The one-electron bond of charges 0.75 and 0.45, over all distances

In atomic units and in the continuum, h = −∇²/2 − 0.75/r₁ − 0.45/r₂ has the ground-state energy ε when its centres are fixed R apart. Bound E, the least value of ε + 0.3375/R.

Final and intermediate bounds are rounded outwards (lower ones down, upper ones up), with their coefficients and those of P rounded in the safe direction. The gap comes from the printed bounds.

1. Local energies at a few distances. Put ξ = (r₁ + r₂)/R, η = (r₂ − r₁)/R, x = (1 − η)/2 and ψ = (ξ + c)^σ·e^(βη − pξ)P(x), with σ = 1.2R/(2p) − 1. Then hψ/ψ + 2p²/R² = (GP/P − f)/(2r₁r₂), where y = 1/(ξ + c),
f = σ[2pc + σ + 1 − 2(p(c² − 1) + cσ)y + (σ − 1)(c² − 1)y²] and GP = x(1 − x)(4(p² − β²)P + 4βP′ − P″) + (1 − 2x)((2β − 0.3R)P − P′).
By Barta's inequality, P > 0 and GP ≥ P·max f prove that h is at least −2p²/R². P comes from the power series, and a polynomial is nonnegative on [0, 1] if its coefficients' running sums are.
R = 1.2, p = 0.655: σ = 1.44/1.31 − 1 ≈ 0.099237, and c = 0.95 gives f ≤ 0.2326 − 0.0060y + 0.0088y² ≤ 0.2326 for 0 < y ≤ 1/1.95. With β = 0.2, P = 1 − 0.193x + 0.243x² has GP − 0.2326P = 0.0004 + 0.0008718x + 0.1134109x² + 0.2702196x³ − 0.3781323x⁴ ≥ 0. So R²ε ≥ −0.85805.
R = 1.7, p = 0.88: σ = 2.04/1.76 − 1 ≈ 0.15909, and c = 0.93 gives f ≤ 0.4449 − 0.0092y + 0.0181y² ≤ 0.4450 for 0 < y ≤ 1/1.93. With β = 0.3, P = 1 − 0.355x + 0.386x² − 0.013x³ + 0.052x⁴ has GP − 0.4450P = 0.003625x + 0.002822x² + 0.0024966x³ + 0.2279776x⁴ − 0.081016x⁵ − 0.1423552x⁶ ≥ 0. So R²ε ≥ −1.5488.
R = 2.3, p = 1.14: σ = 2.76/2.28 − 1 ≈ 0.21053, and c = 0.9 gives f ≤ 0.687 + 0.012y + 0.032y² ≤ 0.703 for 0 < y ≤ 1/1.9. With β = 0.4, P = 1 − 0.6x + 0.63x² − 0.09x³ + 0.12x⁴ has GP − 0.703P = 0.007 + 0.0142x + 0.03097x² + 0.073602x³ + 0.266592x⁴ + 0.162864x⁵ − 0.547008x⁶ ≥ 0. So R²ε ≥ −2.5992.
R = 3.4, p = 1.58: σ = 4.08/3.16 − 1 ≈ 0.29114, and c = 0.9 gives f ≤ 1.204 + 0.023y + 0.040y² ≤ 1.228 for 0 < y ≤ 1/1.9. With β = 0.8, P = 1 − 0.65x + 0.82x² + 0.02x³ + 0.32x⁴ + 0.16x⁵ has GP − 1.228P = 0.002 + 0.0268x + 0.0384x² + 0.015472x³ + 0.13296x⁴ + 5.0168x⁵ − 3.933696x⁶ − 1.188096x⁷ ≥ 0. So R²ε ≥ −4.9928.
R = 4.9, p = 2.14: σ = 5.88/4.28 − 1 ≈ 0.37383, and c = 0.9 gives f ≤ 1.954 + 0.053y + 0.045y² ≤ 1.995 for 0 < y ≤ 1/1.9. With β = 1.3, P = 1 − 0.865x + 0.954x² − 0.032x³ + 0.506x⁴ + 0.375x⁵ + 0.423x⁶ has GP − 1.995P = 0.002625x + 0.004874x² − 0.0044304x³ + 0.0070476x⁴ − 0.0023158x⁵ + 18.4860546x⁶ − 13.5987768x⁷ − 4.8892032x⁸ ≥ 0. So R²ε ≥ −9.1592.
R = 7.2, p = 3.01: σ = 8.64/6.02 − 1 ≈ 0.43522, and c = 0.9 gives f ≤ 2.983 + 0.157y + 0.047y² ≤ 3.079 for 0 < y ≤ 1/1.9. With β = 2.2, P = 1 − 0.84x + x² + 0.32x³ + 1.31x⁴ + 1.99x⁵ + 3.06x⁶ + 4.13x⁷ has GP − 3.079P = 0.001 + 0.03316x − 0.023736x² + 0.039456x³ + 0.102638x⁴ + 0.161186x⁵ + 0.154132x⁶ + 325.008158x⁷ − 254.848372x⁸ − 69.716052x⁹ ≥ 0. So R²ε ≥ −18.1202.

2. Between them. R²ε is concave, since in units of R the operator R²h is linear in R. So it lies above its chords, and for U = ε + 0.3375/R:
R ≤ 0.93: the united atom gives R²ε ≥ −0.72R², and U ≥ −0.3571.
0.93 to 1.2: R²ε ≥ 0.1878 − 0.8716R, so U ≥ 0.1878/R² − 0.5341/R ≥ −0.3572, with the minimum at R = 0.93.
1.2 to 1.7: R²ε ≥ 0.7997 − 1.3815R, so U ≥ 0.7997/R² − 1.044/R ≥ −0.3408, with the minimum at R ≈ 1.53.
1.7 to 2.3: R²ε ≥ 1.4273 − 1.7507R, so U ≥ 1.4273/R² − 1.4132/R ≥ −0.3499, with the minimum at R ≈ 2.02.
2.3 to 3.4: R²ε ≥ 2.4056 − 2.176R, so U ≥ 2.4056/R² − 1.8385/R ≥ −0.3513, with the minimum at R ≈ 2.62.
3.4 to 4.9: R²ε ≥ 4.4510 − 2.7776R, so U ≥ 4.4510/R² − 2.4401/R ≥ −0.3345, with the minimum at R ≈ 3.65.
4.9 to 7.2: R²ε ≥ 9.9316 − 3.8961R, so U ≥ 9.9316/R² − 3.5586/R ≥ −0.3188, with the minimum at R ≈ 5.58.
R ≥ 7.2: ε rises with R (Lieb and Simon), so U ≥ −18.1202/7.2² ≥ −0.3496.
The least of these gives E ≥ −0.3572.

3. A trial state at R = 2.1. Take e^(−0.98ξ)Y with Y = 1 + 0.4η + 0.2η². The volume element is (ξ² − η²)dξ dη. So for charges Z₁ and Z₂ and a decay rate w in ξ, ⟨h⟩ = 2⟨w²(ξ² − 1) + (1 − η²)Y′²/Y² − R(Z₁ + Z₂)ξ − R(Z₁ − Z₂)η⟩/(R²⟨ξ² − η²⟩), with separate averages over ξ and η. The weight e^(−1.96ξ) on ξ > 1 gives ⟨ξ⟩ = 74/49 and ⟨ξ²⟩ = 6101/2401. Also
Y² = 1 + 0.8η + 0.56η² + 0.16η³ + 0.04η⁴ and (1 − η²)Y′² = 0.16 + 0.32η − 0.32η³ − 0.16η⁴.
The weight Y² has mean 448/375 on |η| < 1, and gives ⟨η⟩ = 1/4, ⟨η²⟩ = 37/98 and ⟨(1 − η²)Y′²/Y²⟩ = 3/28. So
⟨h⟩ ≈ 2(0.98²·1.541 + 0.10714 − 2.52·1.5102 − 0.63·0.25)/(2.1²(2.5410 − 0.37755)), and ⟨h⟩ ≤ −0.4980. Hence E ≤ −0.4980 + 0.3375/2.1 = −2361/7000 ≤ −0.3372.

Result: −0.3572 ≤ E ≤ −0.3372. The gap is 35.7% of the trial state's bond energy, 0.05595. Numerical separation gives −0.3377 (uncertified), 0.0195 above the lower bound and 0.0005 below the upper. Against the separated limit −0.28125, the bond is worth between 0.05595 and 0.07595. The weakest stretch starts at R = 0.93.